A donor in a prolate valley and a magnetic field

The masses along x, y and z are 1, 1 and 5. In effective atomic units H = ½(p_x + A_x)² + ½(p_y + A_y)² + 0.1p_z² − 1/r, with A = 0.025(−y, x, 0) for a field B = 0.05. Enclose E, the second level with L_z = m = 0 and even parity under z → −z, in the 3D continuum.

Bounds are rounded outwards (lower ones down, upper ones up). Gaps and percentages come from the printed numbers.

Without the attraction the spectrum starts at E₀ = 0.025, the lowest Landau level.

Lowering every inverse mass to 0.2 and dropping the harmonic term leaves a Coulomb level with n = 2, so E ≥ −1/(2·0.2·2²) ≥ −0.6250.

To prove E ≥ ε, show that H − ε has at most one negative eigenvalue. For a share t of the kinetic energy, write H − ε = [t(p² + λ²)/2 − 1/r] + W. The bracket is diagonal in the Sturmians, which are Coulomb functions with the common exponent λ and ⟨1/r⟩ = 1. Its entries are tλn − 1, with n = radial nodes + ℓ + 1, so only the first few are negative. W is a sum of squares ‖Xψ‖². Projecting each Xψ on a few Sturmians can only lower it, and leaves a finite matrix (Bazley–Fox).

Take t = 0.2, λ = 1.9 and ε = −0.3411, so that W = 0.4|p_x − ip_y − 0.025i(x − iy)|² + 0.0000625(x² + y²) + 0.0001 in this sector, where |X|² means X†X. Drop the last term, which is positive. Let c₁ to c₈ be ψ's coefficients on (nℓ) = 1s, 2s, 3s, 3d, 4s, 4d, 5s, 5d. The bracket is nonnegative on all others, and on these it gives
  −0.62c₁² − 0.24c₂² + 0.14c₃² + 0.14c₄² + 0.52c₅² + 0.52c₆² + 0.9c₇² + 0.9c₈².
Projected on n ≤ 3, the term in |p_x − ip_y − 0.025i(x − iy)|² adds
  0.4455(c₁ + 0.4988c₂ − 0.5838c₃ + 0.8345c₄ − 0.3530c₅ + 0.3460c₆ + 0.005283c₇ − 0.004420c₈)²
  + 0.4766(c₂ + 0.05542c₃ − 0.02276c₄ − 0.7677c₅ + 0.7526c₆ + 0.01126c₇ − 0.009424c₈)².
The term in x² + y² adds
  1.822e-5(c₁ − (3√2/2)c₂ + √3 c₃ − (√6/2)c₄ − (1/2)c₅ + (1/2)c₆)²
  + 4.556e-5(c₂ − √6 c₃ + (2√3/5)c₄ + 2.121c₅ − 1.273c₆ − 0.6325c₇ + 0.5292c₈)².
The sum has the diagonal −0.174, 0.348, 0.294, 0.451, 0.857, 0.843, 0.900, 0.900. Eliminating c₈ down to c₁ gives the pivots 0.900, 0.900, 0.843, 0.728, 0.425, 0.188, 0.0024, −1.02. With only one negative pivot, E ≥ −0.3411.

Now every square is projected on n ≤ N + 1 and ℓ ≤ max ℓ + 1. The upper bound is Rayleigh–Ritz's on n ≤ N, with its own λ, and both are checked in interval arithmetic.
N | max ℓ | functions | λ | t | lower | upper | gap/binding | seconds, given λ
2 | 1 | 2 | 1.9 | 0.2 | −0.35 | −0.165 | 0.75 | 0.06
3 | 2 | 4 | 1.8 | 0.2 | −0.320 | −0.185 | 0.54 | 0.07
5 | 4 | 9 | 1.8 | 0.167 | −0.251 | −0.2138 | 0.15 | 0.06
7 | 6 | 16 | 1.8 | 0.15 | −0.2318 | −0.2205 | 0.046 | 0.06
10 | 9 | 30 | 2.5 | 0.079 | −0.2249 | −0.22254 | 0.0095 | 0.07
14 | 13 | 56 | 3 | 0.054 | −0.22344 | −0.222808 | 0.0025 | 0.08
20 | 17 | 108 | 4 | 0.03 | −0.22303 | −0.222847 | 7.4e-4 | 0.1
28 | 21 | 198 | 4 | 0.03 | −0.222903 | −0.2228511 | 2.1e-4 | 0.1
40 | 27 | 378 | 6 | 0.013 | −0.222866 | −0.2228523 | 5.5e-5 | 0.4
55 | 35 | 684 | 6 | 0.013 | −0.2228570 | −0.2228524 | 1.9e-5 | 1
The binding energy obeys 0.2478524 ≤ E₀ − E ≤ 0.2478570, and relative gaps use its lower end. The earlier lower bounds fall short of the best upper one by 162% (heaviest mass) and 48% (the worked projection).

At N = 28 and ε = −0.222903, W = 0.485|p_x − ip_y − 0.025i(x − iy)|² + 0.000009375(x² + y²) + 0.085p_z² + 0.007153. Without the term in |p_x − ip_y − 0.025i(x − iy)|², the bound is −2.3; without x² + y², the bound is −0.22298; without p_z², the bound is −0.47.

Keeping only the lowest angular momenta, at N = 28 and the same λ, with t searched afresh:
max ℓ | its weight in ψ at N = 55 (uncertified) | lower | upper
0 | 0.8570 | −0.41 | −0.165
2 | 0.1152 | −0.264 | −0.207
4 | 0.0236 | −0.2273 | −0.2196
6 | 0.0036 | −0.22346 | −0.22232
8 | 4.9e-4 | −0.22298 | −0.222773

The best Ritz function's moments (uncertified) are ⟨1/r⟩ ≈ 0.456, ⟨x² + y²⟩ ≈ 8.24, ⟨z²⟩ ≈ 3.66, ⟨p_x² + p_y²⟩ ≈ 0.279 and ⟨p_z²⟩ ≈ 0.913.

Other levels, bounded the same way:
sector | level | lower | upper | level − E ≥ | ≤
m = 0, odd in z | 1 | −0.29209 | −0.29208 | −0.06924 | −0.06922
m = −1, even in z | 1 | −0.18117 | −0.18114 | 0.04168 | 0.04172
m = −1, odd in z | 1 | −0.11405 | −0.11403 | 0.10880 | 0.10883
m = 0, even in z | 1 | −0.79075 | −0.79073 | −0.56790 | −0.56787

Varying B:
B | E₀ | binding at least | at most
0.015 | 0.0075 | 0.23275 | 0.23277
0.035 | 0.0175 | 0.24168 | 0.24170
0.05 | 0.025 | 0.24785 | 0.24786
0.07 | 0.035 | 0.25543 | 0.25545